Proving Temple's hypothesis for ¹A₁, ³A₁ and ³E in BH₃⁶⁺ (right-angled pyramid, R = 1.25 bohr)

Two electrons move in the continuum around fixed nuclei: H(1), H(2) and H(3) are each a distance R from B, in three perpendicular directions, where R = 1.25. In atomic units Ĥ = h₁ + h₂ + 1/r₁₂, with h = −∇²/2 − 5/r_B − 1/r_H(1) − 1/r_H(2) − 1/r_H(3). Energies omit the nuclear repulsion, 3·5/1.25 + 3·1/1.768 ≈ 13.697. The point group is C3v, with B at (0, 0, −0.27), H(1) at (1.02, 0, 0.45), H(2) at (−0.51, 0.88, 0.45) and H(3) at (−0.51, −0.88, 0.45). In each of the sectors ¹A₁ (totally symmetric), ³A₁ and ³E (transforming like x), the levels are E₀ ≤ E₁ ≤ …, with each multiplet counted once. How much repulsion must a bound on E₁ keep for Temple's inequality to bound E₀?

Bounds are rounded outwards (lower ones and ρ down, upper ones up). Gaps and widths come from the printed numbers, and the gaps are rounded up.

For a normalized ψ of K symmetrized correlated Gaussians, λ = ⟨Ĥ⟩ is an upper bound and r = (Ĥ − λ)ψ is the residual. If λ < ρ ≤ E₁, then (Ĥ − E₀)(Ĥ − ρ) ≥ 0, which gives Temple's E₀ ≥ λ − ‖r‖²/(ρ − λ). Even with half its kinetic energy, h is certified to stay above −30. So with T the electrons' kinetic energy and any s > 0, Ĥ + c ≥ (T + s)/2 for c = 60 + s/2. Dividing the product by Ĥ + c discounts the residual's short wavelengths, and gives the weighted bound E₀ ≥ λ − μ(ρ + c)/(ρ − λ) for a certified μ ≥ 2⟨r|(T + s)⁻¹|r⟩. Both norms are rounded up far enough to cover the rounding of λ.

The states of h below −1.47 are counted by the eigenvalues above 1 of its Birman–Schwinger kernel. Expanding that in 2024 Sturmians, with a bound on the rest, shows that eigenvalue number 31 is at most 0.956, so there are only 30: 11×a₁ + 9×e + a₂. Gaussian orbitals |i⟩ approximate those, and 3×a₁ + 2×e more, marked °, allow for correlation. Bounds on their residuals prove h ≥ Σ eᵢ|i⟩⟨i| − 1.47(1 − P), where P projects on all 37. These are the main ones used below, with their radius about the centre of charge, their mean inverse distance from each kind of centre (which shows where they sit) and their e:

orbital | √⟨r²⟩ | ⟨1/r_B⟩ | ⟨1/r_H(1)⟩ | e
1a₁ | 0.435 | 5.00 | 0.80 | −14.908
2a₁ | 0.984 | 1.31 | 0.99 | −5.977
1e | 1.03 | 1.27 | 0.87 | −5.569
3a₁ | 1.23 | 1.35 | 0.63 | −4.930
2e | 1.5 | 0.85 | 0.84 | −3.532
4a₁ | 1.7 | 0.78 | 0.68 | −3.239
3e | 1.6 | 0.73 | 0.66 | −3.175
5a₁ | 1.9 | 0.77 | 0.63 | −3.033
4e | 2.1 | 0.68 | 0.52 | −2.806
6a₁ | 2.5 | 0.67 | 0.42 | −2.545
6e | 2.5 | 0.49 | 0.48 | −1.982
7e | 2.8 | 0.46 | 0.44 | −1.913
11a₁ | 4.1 | 0.40 | 0.28 | −1.550
10e° | 1.8 | 1.11 | 0.92 | −0.654
13a₁° | 1.4 | 2.98 | 0.77 | −0.257
14a₁° | 1.5 | 4.35 | 0.68 | 0.494

Without repulsion a configuration has its bare energy, the sum of its e. A state with an electron outside P is only known to lie above −14.908 − 1.47 = −16.378, a ceiling on every bound from these orbitals. Bazley's projection restores part of the repulsion: by Cauchy–Schwarz, 1/r₁₂ is at least the operator that is (Q r₁₂ Q)⁻¹ on a set Q of configurations and 0 elsewhere, so that replacement lowers every level. A bound is set either by an eigenvalue of the matrix inside Q or by something left outside. Q starts from the lowest two configurations. Each later step adds the lowest one outside if that holds the bound down, and otherwise the one that gains most at that step. The first few give a certificate: with their bare energies D on a diagonal and a rounded matrix M ≥ Q r₁₂ Q, completing squares in D + M⁻¹ − x leaves as many negative ones as there are eigenvalues below x. That is done with the exact M⁻¹ and shown rounded, without terms under 0.0005, and rounding M and x can leave it a little below the table's row for the same configurations. The conclusions use each table's last row, and not these short certificates. Each table also shows how far below λ the two bounds on E₀ fall with that ρ, rounded up.

¹A₁ has 14·15/2 (a₁⊗a₁) + 11·12/2 (e⊗e) + 1·2/2 (a₂⊗a₂) = 172 configurations. With K = 128 (69 s), λ = −26.8431992, ‖r‖² = 2.68, s = 20, c = 70 and μ = 1.65×10⁻⁶.

added to Q | its bare energy | ρ set by | ρ | ρ − λ | Temple gap | weighted gap
nothing |  | 1a₁ 2a₁ | −20.885 | 5.9581992 | 0.450 | 0.0000137
(1a₁)² | −14.908 − 14.908 = −29.816 | 1a₁ 2a₁ | −20.885 | 5.9581992 | 0.450 | 0.0000137
1a₁ 2a₁ | −14.908 − 5.977 = −20.885 | Q's matrix | −19.911 | 6.9321992 | 0.387 | 0.0000120
1a₁ 5a₁ | −14.908 − 3.033 = −17.941 | Q's matrix | −19.883 | 6.9601992 | 0.386 | 0.0000119
1a₁ 4a₁ | −14.908 − 3.239 = −18.147 | Q's matrix | −19.861 | 6.9821992 | 0.384 | 0.0000119
1a₁ 13a₁° | −14.908 − 0.257 = −15.165 | 1a₁ 3a₁ | −19.838 | 7.0051992 | 0.383 | 0.0000119
1a₁ 3a₁ | −14.908 − 4.930 = −19.838 | Q's matrix | −19.832 | 7.0111992 | 0.383 | 0.0000119
all 172 |  | Q's matrix | −19.745 | 7.0981992 | 0.378 | 0.0000117

Dropping the repulsion already gives ρ > λ. For the first three, with x = −19.885:

rows of M | rows of M⁻¹, to four decimals | diagonal of D + M⁻¹ − x
0.439  −0.097  −0.045 | 2.3392  0.2358  0.0898 | −7.5918
−0.097  1.055  −0.244 | 0.2358  1.0021  0.1407 | 0.0021
−0.045  −0.244  1.813 | 0.0898  0.1407  0.5727 | 2.5167

The quadratic form is about −7.592(v₁ − 0.031v₂ − 0.012v₃)² + 2.518(v₃ + 0.057v₂)² + 0.0012v₂². Outside Q nothing is below 1a₁ 3a₁ at −19.838, so E₁ ≥ −19.885, against the table's −19.883.

³A₁ has 14·13/2 (a₁⊗a₁) + 11·10/2 (e⊗e) = 146 configurations. With K = 128 (66 s), λ = −19.855395, ‖r‖² = 3.00, s = 20, c = 70 and μ = 1.66×10⁻⁵.

added to Q | its bare energy | ρ set by | ρ | ρ − λ | Temple gap | weighted gap
nothing |  | 1a₁ 3a₁ | −19.838 | 0.017395 | 173 | 0.047870
1a₁ 2a₁ | −14.908 − 5.977 = −20.885 | 1a₁ 3a₁ | −19.838 | 0.017395 | 173 | 0.047870
1a₁ 3a₁ | −14.908 − 4.930 = −19.838 | Q's matrix | −18.909 | 0.946395 | 3.17 | 0.000897
1a₁ 6a₁ | −14.908 − 2.545 = −17.453 | Q's matrix | −18.880 | 0.975395 | 3.08 | 0.000870
1a₁ 14a₁° | −14.908 + 0.494 = −14.414 | Q's matrix | −18.861 | 0.994395 | 3.02 | 0.000854
1a₁ 11a₁ | −14.908 − 1.550 = −16.458 | Q's matrix | −18.842 | 1.013395 | 2.97 | 0.000838
2a₁ 3a₁ | −5.977 − 4.930 = −10.907 | Q's matrix | −18.838 | 1.017395 | 2.95 | 0.000835
all 146 |  | Q's matrix | −18.804 | 1.051395 | 2.86 | 0.000809

Dropping the repulsion already gives ρ > λ. For the first three, with x = −18.881:

rows of M | rows of M⁻¹, to four decimals | diagonal of D + M⁻¹ − x
1.096  −0.079  0.008 | 0.9173  0.0684  0.0063 | −1.0867
−0.079  1.087  −0.308 | 0.0684  0.9632  0.1351 | 0.0062
0.008  −0.308  2.192 | 0.0063  0.1351  0.4752 | 1.9032

The quadratic form is about 1.903(v₃ + 0.003v₁ + 0.071v₂)² − 1.087(v₁ − 0.063v₂)² + 0.0009v₂². Outside Q nothing is below 1a₁ 4a₁ at −18.147, so E₁ ≥ −18.881, against the table's −18.880.

³E has 14·11 (a₁⊗e) + 11·10/2 (e⊗e) + 11·1 (e⊗a₂) = 220 configurations. With K = 128 (69 s), λ = −19.382879, ‖r‖² = 3.27, s = 20, c = 70 and μ = 2.78×10⁻⁵.

added to Q | its bare energy | ρ set by | ρ | ρ − λ | Temple gap | weighted gap
nothing |  | 1a₁ 2e | −18.440 | 0.942879 | 3.47 | 0.001521
1a₁ 1e | −14.908 − 5.569 = −20.477 | 1a₁ 2e | −18.440 | 0.942879 | 3.47 | 0.001521
1a₁ 2e | −14.908 − 3.532 = −18.440 | 1a₁ 3e | −18.083 | 1.299879 | 2.52 | 0.001111
1a₁ 3e | −14.908 − 3.175 = −18.083 | Q's matrix | −17.744 | 1.638879 | 2.00 | 0.000887
1a₁ 7e | −14.908 − 1.913 = −16.821 | Q's matrix | −17.731 | 1.651879 | 1.98 | 0.000880
1a₁ 10e° | −14.908 − 0.654 = −15.562 | Q's matrix | −17.715 | 1.667879 | 1.97 | 0.000872
1a₁ 6e | −14.908 − 1.982 = −16.890 | 1a₁ 4e | −17.714 | 1.668879 | 1.96 | 0.000871
all 220 |  | Q's matrix | −17.679 | 1.703879 | 1.92 | 0.000854

Dropping the repulsion already gives ρ > λ. For the first three, with x = −17.745:

rows of M | rows of M⁻¹, to four decimals | diagonal of D + M⁻¹ − x
1.041  −0.179  −0.083 | 0.9850  0.1187  0.0502 | −1.7470
−0.179  1.484  0.004 | 0.1187  0.6882  0.0044 | −0.0068
−0.083  0.004  1.620 | 0.0502  0.0044  0.6198 | 0.2818

The quadratic form is about −1.747(v₁ − 0.068v₂ − 0.029v₃)² + 0.283(v₃ + 0.027v₂)² + 0.0010v₂². Outside Q nothing is below 1a₁ 4e at −17.714, so E₁ ≥ −17.745, against the table's −17.744.

Below, E₀ is enclosed by λ and the smallest gap. Separate Ritz calculations bound E₁ from above. The width of E₀'s enclosure is given relative to the ionization energy (the ion's ground energy, from a separate trial function, less this level's upper bound: −14.904 + 26.843 = 11.939 for ¹A₁, −14.904 + 19.855 = 4.951 for ³A₁, −14.904 + 19.382 = 4.478 for ³E).

sector | leading configurations of E₀ → E₁ (uncertified) | E₀ | width | E₁ | E₁ − E₀
¹A₁ | (1a₁)² (98%) → 1a₁ 2a₁ (96%) | [−26.8432109, −26.8431992] | 0.000098% | [−19.745, −19.683] | [7.098, 7.161]
³A₁ | 1a₁ 2a₁ (98%) → 1a₁ 3a₁ (97%) | [−19.856204, −19.855395] | 0.016% | [−18.804, −18.775] | [1.051, 1.082]
³E | 1a₁ 1e (98%) → 1a₁ 2e (96%) | [−19.383733, −19.382879] | 0.019% | [−17.679, −17.646] | [1.703, 1.738]

The second Ritz value of ψ's Gaussians, −19.586 in ¹A₁, −18.743 in ³A₁ and −17.574 in ³E, is above E₁ and would be a false ρ. The lowest triplet is ³A₁, as the same methods give ³E ≥ −19.383733 and ³A₂ ≥ −16.471.